A quantum Hall bilayer at total filling 1 of graphene's N = 3 Landau level, with softened Coulomb repulsion

Spin-polarized electrons, half in each of two infinite planes, are confined to graphene's N = 3 Landau level, at total filling ν = 1, with no tunnelling. Lengths are in magnetic lengths ℓ, and energies in e²/ℓ. The Coulomb law is softened over a length 0.5. The pair potential is v(r) = 1/√(r² + 0.25), with transform v̂(k) = 2π exp(−0.5k)/k. The level's form factor is F = 1 − (5/4)x + (1/4)x² − (1/96)x³, with x = k². Between the layers it is v_o = v(√(r² + d²)), for separations d = 0.3, 0.6 and 3. We bound ε, the least interaction energy per particle less the uniform mean field, in this projected model.

Bounds are rounded outwards: lower ones and their terms down, and upper ones (the trial states' energies) up. Gaps and percentages come from the printed numbers.

A particle has on average aₘ ≥ 0 partners of relative angular momentum m in its own layer, and bₘ ≥ 0 in the other. The guiding centres Rⱼ have three nonnegative structure factors s = ⟨|Σⱼσⱼ exp(ik·Rⱼ)|²⟩/N, averaged over angles. In s₊, σ = 1 and the mean density's peak is removed; in s₋, σ = ±1 by layer; and in sₓ, σ flips the layer. With [f] = ∫s f exp(−x/2) dx, x = k² and Laguerre's Lₘ(x),

aₘ = 1 − 2(−1)ᵐ + ([Lₘ]₊ + [Lₘ]₋)/2, bₘ = 1 + ([Lₘ]₊ − [Lₘ]₋)/2, [Lₘ]ₓ = (−1)ᵐ(2 − bₘ).

The last relation holds because swapping a pair's labels is, by the statistics, swapping its positions. Likewise aₘ = 0 for even m. With U_± = F²(v̂ ± v̂_o)/(8π), ε = ε₀ + ([U₊]₊ + [U₋]₋)/2, where ε₀ = −½∫(U₊ + U₋) exp(−x/2) dx = −0.232743, rounded down. Since s ≥ 0, any W ≤ U has [W] ≤ [U], and any Y ≥ 0 has [Y] ≥ 0. A certificate is a W whose moment the constraints bound from below. Interval arithmetic proves each inequality for all x > 0.

d = 0.3.
W₊ = 0.0006275L₀ + 0.000003L₁ + 0.000378L₂ − 0.0000035L₃ + 0.000355L₄ + 0.0003975L₅ + 0.0002095L₆ + 0.000016L₇ = 0.001983 − 0.005525x + 0.009951x²/2 − 0.0101415x³/6 + 0.006045x⁴/24 − 0.0019905x⁵/120 + 0.0003215x⁶/720 − 0.000016x⁷/5040 ≤ U₊
W₋ = 0.0006595L₀ − 0.000003L₁ + 0.000379L₂ + 0.0000035L₃ + 0.000351L₄ + 0.0004125L₅ + 0.0002115L₆ + 0.000029L₇ = 0.002043 − 0.005704x + 0.010402x²/2 − 0.0107775x³/6 + 0.006601x⁴/24 − 0.0022905x⁵/120 + 0.0004145x⁶/720 − 0.000029x⁷/5040 ≤ U₋
Y = 0.000032L₀ + 0.000006L₁ + 0.000001L₂ − 0.000007L₃ − 0.000004L₄ − 0.000015L₅ + 0.000002L₆ − 0.000013L₇ = 0.000002 + 0.000183x − 0.000437x²/2 + 0.000588x³/6 − 0.000504x⁴/24 + 0.000276x⁵/120 − 0.000089x⁶/720 + 0.000013x⁷/5040 ≥ 0

x | 0.5 | 1 | 2.6 | 4 | 6 | 7.4 | 10 | 14.8
U₊ | 0.09178 | 0.00003 | 0.07166 | 0.03775 | 0.00340 | 0.06299 | 0.2735 | 0.1998
W₊ | 0.00027 | −0.00002 | 0.00122 | 0.00059 | 0.00025 | 0.00530 | 0.02881 | 0.03560
U₋ | 0.00270 | 1×10⁻⁶ | 0.00479 | 0.00313 | 0.00035 | 0.00709 | 0.03573 | 0.03166
W₋ | 0.00028 | 3×10⁻⁷ | 0.00127 | 0.00061 | 0.00034 | 0.00550 | 0.02867 | 0.03133
Y | 0.00005 | 0.00005 | 7×10⁻⁷ | 0.00003 | 0.00003 | 5×10⁻⁶ | 0.00016 | 0.00032

So [W₊]₊ + [W₋]₋ − [Y]ₓ = 0.004512 − 0.003966ν + 0.00081a₅ + 0.000045a₇, and ε ≥ −0.232743 + 0.000273 = −0.232470.

d = 0.6.
W₊ = 0.001593L₀ + 0.000003L₁ + 0.0009365L₂ − 0.000004L₃ + 0.0008595L₄ + 0.0010005L₅ + 0.00052L₆ + 0.0000655L₇ = 0.004974 − 0.013883x + 0.025262x²/2 − 0.0261315x³/6 + 0.0159545x⁴/24 − 0.005496x⁵/120 + 0.0009785x⁶/720 − 0.0000655x⁷/5040 ≤ U₊
W₋ = 0.001618L₀ − 0.000003L₁ + 0.0009365L₂ + 0.000004L₃ + 0.0008545L₄ + 0.0010145L₅ + 0.000521L₆ + 0.0000765L₇ = 0.005022 − 0.014034x + 0.025642x²/2 − 0.0266645x³/6 + 0.0164195x⁴/24 − 0.005747x⁵/120 + 0.0010565x⁶/720 − 0.0000765x⁷/5040 ≤ U₋
Y = 0.000032L₀ + 0.000006L₁ − 0.000008L₃ − 0.000005L₄ − 0.000014L₅ + 0.000001L₆ − 0.000011L₇ = 0.000001 + 0.000179x − 0.00041x²/2 + 0.000533x³/6 − 0.000445x⁴/24 + 0.000239x⁵/120 − 0.000076x⁶/720 + 0.000011x⁷/5040 ≥ 0

x | 0.5 | 1 | 2 | 2.7 | 4 | 5.9 | 7.7 | 10
U₊ | 0.08596 | 0.00003 | 0.04959 | 0.06259 | 0.03209 | 0.00163 | 0.06822 | 0.2182
W₊ | 0.00069 | −0.00001 | 0.00215 | 0.00312 | 0.00144 | 0.00045 | 0.01821 | 0.07077
U₋ | 0.00851 | 4×10⁻⁶ | 0.00973 | 0.01420 | 0.00879 | 0.00053 | 0.02533 | 0.09105
W₋ | 0.00070 | 3×10⁻⁶ | 0.00219 | 0.00316 | 0.00146 | 0.00053 | 0.01837 | 0.07057
Y | 0.00005 | 0.00005 | 0.00001 | 1×10⁻⁷ | 0.00002 | 0.00003 | 0.00001 | 0.00014

So [W₊]₊ + [W₋]₋ − [Y]ₓ = 0.011254 − 0.009948ν + 0.000007b₀ + 0.002015a₅ + 0.000142a₇, and ε ≥ −0.23275 + 0.00065 = −0.23210.

d = 3.
W₊ = 0.00257L₀ + 0.0015L₂ + 0.001335L₄ + 0.00162L₅ + 0.00083L₆ + 0.000135L₇ = 0.00799 − 0.022365x + 0.040995x²/2 − 0.042865x³/6 + 0.02661x⁴/24 − 0.009435x⁵/120 + 0.001775x⁶/720 − 0.000135x⁷/5040 ≤ U₊
W₋ = W₊ ≤ U₋

x | 0.5 | 1 | 1.6 | 4 | 5.8 | 6.2 | 10 | 14.6
U₊ | 0.05507 | 0.00002 | 0.01771 | 0.02056 | 0.00051 | 0.00413 | 0.1547 | 0.1270
W₊ | 0.00111 | 0.00001 | 0.00190 | 0.00225 | 0.00049 | 0.00321 | 0.1123 | 0.1266
U₋ | 0.03940 | 0.00002 | 0.01634 | 0.02031 | 0.00051 | 0.00411 | 0.1546 | 0.1270

So [W₊]₊ + [W₋]₋ = 0.01792 − 0.01598ν + 0.00324a₅ + 0.00027a₇, and ε ≥ −0.23275 + 0.00097 = −0.23178.

Upper bounds come from Hartree–Fock states. In a coherent one every electron is in the layers' even superposition, and in a staggered one each layer has its own shifted copy of the pattern.

State | d = 0.3 | d = 0.6 | d = 3
coherent uniform occupation | −0.22843 | −0.2197 | −0.1746
staggered stripes | −0.21593 (period 11.4) | −0.2128 (period 7.6) | −0.2113 (period 6.7)
staggered triangular Wigner crystal | −0.20345 | −0.2028 | −0.2016
staggered square Wigner crystal | −0.20541 | −0.2039 | −0.2005
staggered square crystal of 2-particle bubbles | −0.20849 | −0.2074 | −0.2041

Optimized lower bounds follow, first from the pair constraints up to a given m, and last with one group of them left out.

Constraints | d = 0.3 | d = 0.6 | d = 3 | Time
s ≥ 0 alone | −0.23275 | −0.2328 | −0.2328 | –
m ≤ 1 | −0.23275 | −0.2328 | −0.2328 | 0.2 s
m ≤ 3 | −0.23275 | −0.2328 | −0.2328 | 0.2 s
m ≤ 5 | −0.23267 | −0.2326 | −0.2325 | 0.2 s
m ≤ 7 | −0.23247 | −0.2321 | −0.2318 | 0.3 s
m ≤ 11 | −0.23234 | −0.2318 | −0.2313 | 0.3 s
m ≤ 15 | −0.23234 | −0.2318 | −0.2312 | 0.7 s
m ≤ 19 | −0.23233 | −0.2318 | −0.2312 | 0.7 s
m ≤ 19 without the statistics' zeros | −0.23234 | −0.2320 | −0.2317 | –
m ≤ 18 without aₘ ≥ 0 | −0.23272 | −0.2327 | −0.2327 | –
m ≤ 19 without bₘ ≥ 0 | −0.23234 | −0.2318 | −0.2312 | –
m ≤ 19 without sₓ ≥ 0 | −0.23234 | −0.2318 | −0.2312 | –

With gaps relative to the best trial energy:
At d = 0.3, −0.23233 ≤ ε ≤ −0.22843 (1.7%).
At d = 0.6, −0.2318 ≤ ε ≤ −0.2197 (5.5%).
At d = 3, −0.2312 ≤ ε ≤ −0.2113 (9.4%), so the coherent uniform state (Halperin's 111) isn't the ground state.

The first amplitudes at the relaxations' optima are uncertified, and 0 means under 0.0005.

m | 0 | 1 | 2 | 3 | 4 | 5 | 6 | 7
pseudopotential Vₘ in a layer | 0.401 | 0.331 | 0.311 | 0.288 | 0.272 | 0.252 | 0.229 | 0.209
d = 0.3, Vₘ across | 0.391 | 0.327 | 0.306 | 0.284 | 0.267 | 0.248 | 0.227 | 0.207
d = 0.3, aₘ | 0 | 2.21 | 0 | 1.26 | 0 | 0 | 0 | 2.93
d = 0.3, bₘ | 0.04 | 1.59 | 0.27 | 2.69 | 0.18 | 3.38 | 0.18 | 1.40
d = 0.6, Vₘ across | 0.370 | 0.317 | 0.295 | 0.275 | 0.258 | 0.239 | 0.221 | 0.203
d = 0.6, aₘ | 0 | 2.20 | 0 | 1.29 | 0 | 0 | 0 | 2.73
d = 0.6, bₘ | 0.25 | 1.72 | 0 | 2.45 | 0.15 | 3.18 | 0.65 | 0.91
d = 3, Vₘ across | 0.226 | 0.213 | 0.202 | 0.192 | 0.183 | 0.174 | 0.167 | 0.160
d = 3, aₘ | 0 | 2.19 | 0 | 1.36 | 0 | 0 | 0 | 2.53
d = 3, bₘ | 0.13 | 1.80 | 0.03 | 2.27 | 0.55 | 2.97 | 1.04 | 0.72